Moment bounds for a ligand-bridged pair of ions of spin 1 and 3/2, with an extra electron

The cluster has six orbitals and eight electrons, with model parameters in eV:
- ion A: orbitals d₁ and d₂ at ε = −2; U = 3, J = 0.5
- ligand L: orbital p at ε = 0; no interaction
- ion B: orbitals d₁, d₂ and d₃ at ε = −4; U = 3, J = 0.5
Each atom has Σ εᵢnᵢ + U Σ nᵢ↑nᵢ↓, plus Kanamori's (U − 5J/2)nᵢnⱼ − 2J Sᵢ·Sⱼ + J(c†ᵢ↑c†ᵢ↓cⱼ↓cⱼ↑ + h.c.) for each pair of its orbitals. The hopping −t Σσ (c†ᵢσ cⱼσ + h.c.) has t = 0.6 for A(d₁)–L(p) and B(d₁)–L(p).

E(S) is this finite model's lowest energy with total spin S, measured from −7 eV, the rounded minimum without hopping. Do high-degree operators on single atoms or bilinears between atoms give the better lower bound?

Bounds are rounded outwards (lower ones down, upper ones up). Gaps and percentages come from the printed numbers.

Writing n(s) for n electrons with spin s, the interacting atoms have these lowest energies at and near their fillings:
- A: 1(1/2) at −2; 2(0) at −1.5; 2(1) at −2.5; 3(1/2) at 0.5
- B: 3(1/2) at −6; 3(3/2) at −7.5; 4(0) at −3.5; 4(1) at −4.5; 5(1/2) at 0

Without hopping, a lowest state has 2(1) on A, 2(0) on L and 4(1) on B, at −2.5 − 4.5. With it, numerical eigenvectors give E(0) ≤ −0.2089, E(1) ≤ −0.2105 and E(2) ≤ −0.2233. For certified lower bounds we minimize ⟨H⟩ over symmetric moments that make ⟨X†Y⟩ positive semidefinite for X and Y in one list for the whole cluster, in a state annihilated by Σnᵢ − 8, by the total Sᶻ − S and S⁺, and by operators that lead to an impossible sector. The list always has 1, c, c† and the bilinears within each atom.

One route adds the bilinears between atoms, which gives the D, Q and G conditions. The other makes each interacting atom's density matrix positive, and adds the spin-½ parts of its cubic operators c†cc and quintic ones c†c†ccc, with adjoints, in which just one orbital, a hopping one, appears an odd number of times. For example, with A's orbitals numbered in order, the commutator of c₁↑ with that atom's energy is −2c₁↑ + 3n₁↓c₁↑ + 1.5n₂↑c₁↑ + 2n₂↓c₁↑ − 0.5S⁻₂c₁↓ + 0.5c†₁↓c₂↓c₂↑. Spin dressing adds Sᶻc↑ + S⁻c↓, with an ion's spin and another atom's hopping electron.

constraints | moments for each S | seconds | E(0) ≥ | E(1) ≥ | E(2) ≥ | gap/|E(1)|
atomic density matrices | 68, 129, 129 | 0.5 | −0.447 | −0.400 | −0.2234 | 90%
those + cubic | 100, 193, 193 | 0.9 | −0.2655 | −0.2709 | −0.2234 | 29%
those + cubic + quintic | 224, 441, 441 | 2.9 | −0.2560 | −0.2635 | −0.2234 | 25%
DQG | 79, 170, 170 | 0.4 | −0.2206 | −0.545 | −0.2234 | 159%
DQG + atomic density matrices | 101, 213, 213 | 0.9 | −0.2121 | −0.2509 | −0.2234 | 19%
both routes | 241, 493, 493 | 2.4 | −0.2093 | −0.2317 | −0.2234 | 10%
both + spin dressing | 309, 648, 648 | 5.0 | −0.2091 | −0.2216 | −0.2234 | 5.3%

For the triplet, which hopping takes down to −0.211 eV, DQG leaves 6.3 times the gap that the atomic route does. The trial states put the triplet 12.8 meV above the quintet, and the table proves at least 1.7 meV. These are some uncertified optimal moments for S = 1, each rounded on its own, where a hop is Σσ (c†c + h.c.).

mean of | first row | with cubic | DQG | last row | trial state, symmetrized
electrons in A(d₁) | 1.000 | 1.397 | 1.242 | 1.077 | 1.009
electrons in A(d₂) | 1.573 | 1.140 | 1.256 | 1.524 | 1.998
electrons in L(p) | 1.878 | 1.916 | 1.955 | 1.933 | 1.937
electrons in B(d₁) | 1.156 | 1.412 | 1.026 | 1.089 | 1.055
electrons in B(d₂) | 1.196 | 1.067 | 1.261 | 1.188 | 1.000
spin squared on A | 1.284 | 1.328 | 1.319 | 1.240 | 0.728
spin squared on B | 2.772 | 2.792 | 2.734 | 2.931 | 3.652
hop A(d₁)–L(p) | 0.674 | 0.439 | 0.257 | 0.371 | 0.318
hop L(p)–B(d₁) | 0.613 | 0.432 | 0.320 | 0.379 | 0.416
spin product of A and B | −0.991 | −1.051 | −1.029 | −1.086 | −1.191

Scaling every hopping changes the comparison as follows, leaving out S = 2 (within 1 meV throughout).

S | factor | E(S) ≤ | with cubic | gap | DQG | gap
0 | 0.25 | −0.01253 | −0.0156 | 25% | −0.01265 | 0.96%
0 | 0.5 | −0.0506 | −0.0643 | 27% | −0.0521 | 3.0%
0 | 2 | −0.8941 | −1.091 | 22% | −0.9372 | 4.8%
0 | 4 | −3.3851 | −3.726 | 10% | −3.4301 | 1.3%
1 | 0.25 | −0.0125 | −0.0175 | 40% | −0.386 | 2988%
1 | 0.5 | −0.0507 | −0.0697 | 37% | −0.417 | 722%
1 | 2 | −0.9161 | −1.071 | 17% | −1.089 | 19%
1 | 4 | −3.4501 | −3.617 | 4.8% | −3.4639 | 0.40%